Is there a gap in a weighted Fredkin chain?

Each site of an infinite chain has the states |u⟩, |d⟩, and H = Σhᵢ, where hᵢ acts on 3 consecutive sites as P₁ + 2P₂, with orthogonal projectors on
P₁: 2|udu⟩ − |uud⟩
P₂: 2|dud⟩ − 3|udd⟩
Bound Δ, the infimum of the positive spectrum over all finite defects and domain walls between zero-energy states.

All bounds are rounded outwards (lower ones down, upper ones up). The percentage width comes from the printed bounds, as does the percentage after “at least”, which is rounded down.

The moves conserve the count N(d). Up to period 3, the repeating patterns on which no term acts are u and d.

Upper bounds. H maps a finite defect in such patterns only to other shapes and positions of it, and any positive level among these is at least Δ (z is the Bloch phase per step, tried at ±1). A search of hundreds of defects for low levels gave these examples:
- …uuu d uuu… only hops, in steps of 1. On it 5H = 5 − 2z − 2z⁻¹. At z = 1 this is 1/5.
- …ddd u ddd… only hops, in steps of 1. On it 13H = 26 − 12z − 12z⁻¹. At z = 1 this is 2/13.

On 4 sites, h₁+h₂ splits the strings on which it acts into connected classes:
uuud uudu uduu: [[1,−2,0], [−2,5,−2], [0,−2,4]]/5, eigenvalues 0, 3/5, 7/5
uudd udud: [[103,−86], [−86,92]]/65, characteristic polynomial 65x² − 195x + 32, eigenvalues 0.174, 2.83
uddu duud dudu: [[90,0,−60], [0,13,−26], [−60,−26,92]]/65, characteristic polynomial x(65x² − 195x + 98), eigenvalues 0, 0.638, 2.36
uddd dudd ddud: [[18,−12,0], [−12,26,−12], [0,−12,8]]/13, eigenvalues 0, 14/13, 38/13

On 5 sites, h₁+h₂+h₃ has these classes:
uuuud uuudu uuduu uduuu: [[1,−2,0,0], [−2,5,−2,0], [0,−2,5,−2], [0,0,−2,4]]/5, characteristic polynomial x(x − 1)(25x² − 50x + 17), eigenvalues 0, (5 − 2√2)/5, 1, (5 + 2√2)/5
uuudd uudud uuddu uduud ududu: [[103,−86,0,0,0], [−86,105,0,−26,0], [0,0,103,0,−86], [0,−26,0,65,−26], [0,0,−86,−26,144]]/65, eigenvalues 0.151, 0.469, 1.11, 2.96, …
uuddd ududd uddud duudd dudud: [[103,−86,0,0,0], [−86,182,−60,0,0], [0,−60,130,0,−60], [0,0,0,103,−86], [0,0,−60,−86,132]]/65, eigenvalues 0.143, 0.650, 1.80, 3.32, …
udduu duuud duudu duduu: [[90,0,0,−60], [0,13,−26,0], [0,−26,65,−26], [−60,0,−26,92]]/65, characteristic polynomial x(325x³ − 1300x² + 1413x − 386), eigenvalues 0, 0.416, 1.20, 2.39
udddu duddu dduud ddudu: [[90,−60,0,0], [−60,130,0,−60], [0,0,13,−26], [0,−60,−26,92]]/65, characteristic polynomial x(845x³ − 4225x² + 5624x − 1828), eigenvalues 0, 0.484, 1.47, 3.05
udddd duddd ddudd dddud: [[18,−12,0,0], [−12,26,−12,0], [0,−12,26,−12], [0,0,−12,8]]/13, characteristic polynomial x(x − 2)(169x² − 676x + 388), eigenvalues 0, (26 − 12√2)/13, 2, (26 + 12√2)/13

A short certificate, checked exactly, is M = 0.36{h₁,h₂} + 0.45{h₂,h₃} + 0.19{h₃,h₄} + 0.64{h₁,h₃} + 0.36{h₂,h₄} + {h₁,h₄} + ΣᵢΣ_P aᵢ(P) g(P) Pᵢ ≥ 0, where h = Σg(P) P:
projector | g | a₁, a₂, a₃, a₄ | g − Σa
P₁ | 1 | 0.12, 0.33, 0.36, 0.12 | 0.07
P₂ | 2 | 0.43, 0.7, 0.55, 0.25 | 0.07
The anticommutators have total weight 1 at each distance up to 3, as in H², and farther terms commute and have products ≥ 0. So the translates of M add up to at most H² − 0.07H, and Δ ≥ 0.07.

Lower bounds. Let εₘ be the least nonzero level of m consecutive terms with open ends. Terms more than 2 apart commute, so their products are ≥ 0, and ‖h‖ ≤ 2. Squaring the block and adding its translates, as Knabe did, then gives Δ ≥ (mεₘ − 2² × 2)/(m − 2), which no length below makes positive. More flexibly, a semidefinite program makes Σᵢⱼhᵢhⱼ/(m − |i − j|) − γΣhᵢ/m + Y⊗1 − 1⊗Y ≥ 0 on the block, where Y acts on the excited states of m − 1 terms, within each class of strings that they connect. Over all translates Y cancels and only distant products are missing, so H² ≥ γH and Δ ≥ γ.
m | largest matrix | εₘ ≥ | in the class of | unknowns in Y | γ | seconds
3 | 5 | 0.1432 | uuddd | 12 | fails (≈ −0.33) | 0.01
4 | 9 | 0.1274 | uudddd | 54 | 0.153846 | 0.04
5 | 14 | 0.1190 | uuddddd | – | not run | <0.01
6 | 28 | 0.1143 | uudddddd | – | not run | 0.01
7 | 48 | 0.1116 | uuddddddd | – | not run | 0.02
8 | 90 | 0.1100 | uudddddddd | – | not run | 0.05
9 | 165 | 0.1091 | uuddddddddd | – | not run | 0.2

What mattered at m = 4. Each version of that inequality is limited by a worst block state (uncertified), whose products at distance 0, 1, … add up to about the best γ, in units of its energy. With Y = 0 it has 2, 13, 39, 46% of its energy on successive terms, whereas Y forces equal shares.
version | % of its energy in the leading parts of h | products by distance | γ
Y = 0 | P₂: 62, P₁: 38 | 1.616, −1.022, −0.976, 0.009 | none
no products beyond distance 2 | P₂: 98, P₁: 2 | 1.985, −1.299, −0.856 | none
full | P₂: 100 | 2.000, −1.846, ≈0, ≈0 | 0.153846

So 0.153846 ≤ Δ ≤ 2/13, a width of under 0.001% of the upper bound. The level ε₉ ≤ 0.1092, with <1, <1, 1, 2, 4, 8, 19, 52, 14% of its energy on successive terms, lies at least 29% below Δ: the ends put it inside the bulk gap.